Mean-field theory and entanglement in the XXZ model on a triangle

Each site has a spin ½ with Pauli matrices X, Y, Z, and a string is a product of these. Is the lowest energy of a product of single-site states also a lower bound on the lowest eigenvalue E₀?
  (a) H = −3X₁X₂ − 3Y₁Y₂ − 3X₁X₃ − 3Y₁Y₃ − 3X₂X₃ − 3Y₂Y₃ + Z₁Z₂ + Z₁Z₃ + Z₂Z₃
  (b) H = −2X₁X₂ − 2Y₁Y₂ − X₁X₃ − Y₁Y₃ − 2X₂X₃ − 2Y₂Y₃ − Z₁Z₂ + 2Z₁Z₃ + 2Z₂Z₃
  (c) H = −X₁X₂ − Y₁Y₂ − X₁X₃ − Y₁Y₃ − X₂X₃ − Y₂Y₃ + Z₁Z₂ + Z₁Z₃ + Z₂Z₃

Bounds are rounded outwards (lower ones down, upper ones up). Percentages come from the rounded numbers as printed.

(a) Such a product, with Bloch vectors (xᵢ, yᵢ, zᵢ), has the energy E = −3x₁x₂ − 3y₁y₂ − 3x₁x₃ − 3y₁y₃ − 3x₂x₃ − 3y₂y₃ + z₁z₂ + z₁z₃ + z₂z₃. Each vector has length at most 1, so with one Lagrange multiplier for each site,
  L = 6(x₁² + y₁² + z₁²) + 6(x₂² + y₂² + z₂²) + 6(x₃² + y₃² + z₃²) ≤ 18,
and completing the squares gives
  2E + L = (3/2)(2x₁ − x₂ − x₃)² + (9/2)(x₂ − x₃)² + (3/2)(2y₁ − y₂ − y₃)² + (9/2)(y₂ − y₃)² + (1/6)(6z₁ + z₂ + z₃)² + (5/42)(7z₂ + z₃)² + (40/7)z₃².
So every product of single-site states, and every mixture of them, has E ≥ −9.

Now allow entanglement, and take the state (unnormalized, with Z = 1 on ↑):
  |↑↓↓⟩ + |↓↑↓⟩ + |↓↓↑⟩ on sites 1, 2 and 3, with ⟨X₁X₂⟩ = ⟨X₁X₃⟩ = ⟨Y₁Y₂⟩ = ⟨Y₁Y₃⟩ = ⟨X₂X₃⟩ = ⟨Y₂Y₃⟩ = 2/3, ⟨Z₁Z₂⟩ = ⟨Z₁Z₃⟩ = ⟨Z₂Z₃⟩ = −1/3
This gives ⟨H⟩ = −3·(2/3) − 3·(2/3) − 3·(2/3) − 3·(2/3) − 3·(2/3) − 3·(2/3) − 1/3 − 1/3 − 1/3 = −13. That is 44% deeper than the bound on products. So mean-field theory gives no lower bound, and every ground state is entangled.

On any set of mutually anticommuting strings P, Σ⟨P⟩² ≤ 1, because the operator Σ⟨P⟩P has the mean Σ⟨P⟩² and squares to that same number. These inequalities can be added with weights. The weighted sets
  1 × {Y₁Y₂, X₂X₃, Z₁Z₃}
  1 × {X₁X₂, Y₁Y₃, Z₂Z₃}
  1 × {X₁X₃, Y₂Y₃, Z₁Z₂}
add up to ⟨X₁X₂⟩² + ⟨Y₁Y₂⟩² + ⟨X₁X₃⟩² + ⟨Y₁Y₃⟩² + ⟨X₂X₃⟩² + ⟨Y₂Y₃⟩² + ⟨Z₁Z₂⟩² + ⟨Z₁Z₃⟩² + ⟨Z₂Z₃⟩² ≤ 3. By Cauchy–Schwarz, with each squared coupling divided by its coefficient in that sum,
  ⟨H⟩² ≤ 3·(9 + 9 + 9 + 9 + 9 + 9 + 1 + 1 + 1) = 171,
so all states have ⟨H⟩ ≥ −3√19 ≥ −13.0767.

Hence −13.0767 ≤ E₀ ≤ −13, a gap of 0.59% of the trial energy's depth below the spectrum's mean (at 0). Numerically (uncertified) E₀ ≈ −13.0000, so the lower bound has all of the slack.

(b) Here E = −2x₁x₂ − 2y₁y₂ − x₁x₃ − y₁y₃ − 2x₂x₃ − 2y₂y₃ − z₁z₂ + 2z₁z₃ + 2z₂z₃. With
  L = 4(x₁² + y₁² + z₁²) + 4(x₂² + y₂² + z₂²) + 4(x₃² + y₃² + z₃²) ≤ 12,
we have
  2E + L = (−x₁ + 2x₂ − x₃)² + (1/3)(3x₁ − 2x₃)² + (5/3)x₃² + (−y₁ + 2y₂ − y₃)² + (1/3)(3y₁ − 2y₃)² + (5/3)y₃² + (z₁ + z₂ + 2z₃)² + (1/3)(3z₁ − 2z₂)² + (5/3)z₂².
So every product of single-site states has E ≥ −6.

Now allow entanglement, and take the state:
  7|↑↑↓⟩ + 4|↑↓↑⟩ + 2|↑↓↓⟩ + 3|↓↑↑⟩ + 3|↓↑↓⟩ + 5|↓↓↑⟩ on sites 1, 2 and 3, with ⟨X₁X₂⟩ = ⟨Y₁Y₂⟩ = ⟨Z₁Z₂⟩ = 9/28, ⟨X₁X₃⟩ = ⟨Y₁Y₃⟩ = 31/56, ⟨Z₁Z₃⟩ = −31/56, ⟨X₂X₃⟩ = ⟨Y₂Y₃⟩ = 43/56, ⟨Z₂Z₃⟩ = −43/56
This gives ⟨H⟩ = −2·(9/28) − 2·(9/28) − 31/56 − 31/56 − 2·(43/56) − 2·(43/56) − 9/28 + 2·(−31/56) + 2·(−43/56) = −59/7 ≤ −8.4285. That is 40% deeper than the bound on products, so the ground state is entangled.

The weighted sets
  5 × {Y₁Y₂, X₂X₃, Z₁Z₃}
  1 × {Y₁Y₂, X₁X₃, Z₂Z₃}
  4 × {X₁X₂, Y₁Y₃, Z₂Z₃}
  2 × {X₁X₂, Y₂Y₃, Z₁Z₃}
  3 × {X₁X₃, Y₂Y₃, Z₁Z₂}
add up to 6⟨X₁X₂⟩² + 6⟨Y₁Y₂⟩² + 4⟨X₁X₃⟩² + 4⟨Y₁Y₃⟩² + 5⟨X₂X₃⟩² + 5⟨Y₂Y₃⟩² + 3⟨Z₁Z₂⟩² + 7⟨Z₁Z₃⟩² + 5⟨Z₂Z₃⟩² ≤ 15. By Cauchy–Schwarz,
  ⟨H⟩² ≤ 15·(4/6 + 4/6 + 1/4 + 1/4 + 4/5 + 4/5 + 1/3 + 4/7 + 4/5) = 1079/14,
so all states have ⟨H⟩ ≥ −8.7791.

Hence −8.7791 ≤ E₀ ≤ −8.4285, a gap of 4.2% of the trial energy's depth below the spectrum's mean (at 0). Numerically E₀ ≈ −8.4509, so the lower bound has 94% of the slack.

(c) Here E = −x₁x₂ − y₁y₂ − x₁x₃ − y₁y₃ − x₂x₃ − y₂y₃ + z₁z₂ + z₁z₃ + z₂z₃. With
  L = 2(x₁² + y₁² + z₁²) + 2(x₂² + y₂² + z₂²) + 2(x₃² + y₃² + z₃²) ≤ 6,
we have
  2E + L = (1/2)(2x₁ − x₂ − x₃)² + (3/2)(x₂ − x₃)² + (1/2)(2y₁ − y₂ − y₃)² + (3/2)(y₂ − y₃)² + (1/2)(2z₁ + z₂ + z₃)² + (1/6)(3z₂ + z₃)² + (4/3)z₃².
So every product of single-site states has E ≥ −3.

Now allow entanglement, and take the state:
  |↑↓↓⟩ + |↓↑↓⟩ + |↓↓↑⟩ on sites 1, 2 and 3, with ⟨X₁X₂⟩ = ⟨X₁X₃⟩ = ⟨Y₁Y₂⟩ = ⟨Y₁Y₃⟩ = ⟨X₂X₃⟩ = ⟨Y₂Y₃⟩ = 2/3, ⟨Z₁Z₂⟩ = ⟨Z₁Z₃⟩ = ⟨Z₂Z₃⟩ = −1/3
This gives ⟨H⟩ = −2/3 − 2/3 − 2/3 − 2/3 − 2/3 − 2/3 − 1/3 − 1/3 − 1/3 = −5. That is 67% deeper than the bound on products, so the ground state is entangled.

The weighted sets
  1 × {Y₁Y₂, X₂X₃, Z₁Z₃}
  1 × {X₁X₂, Y₁Y₃, Z₂Z₃}
  1 × {X₁X₃, Y₂Y₃, Z₁Z₂}
add up to ⟨X₁X₂⟩² + ⟨Y₁Y₂⟩² + ⟨X₁X₃⟩² + ⟨Y₁Y₃⟩² + ⟨X₂X₃⟩² + ⟨Y₂Y₃⟩² + ⟨Z₁Z₂⟩² + ⟨Z₁Z₃⟩² + ⟨Z₂Z₃⟩² ≤ 3. By Cauchy–Schwarz,
  ⟨H⟩² ≤ 3·(1 + 1 + 1 + 1 + 1 + 1 + 1 + 1 + 1) = 27,
so all states have ⟨H⟩ ≥ −3√3 ≥ −5.1962.

Hence −5.1962 ≤ E₀ ≤ −5, a gap of 3.9% of the trial energy's depth below the spectrum's mean (at 0). Numerically E₀ ≈ −5.0000, so the lower bound has all of the slack.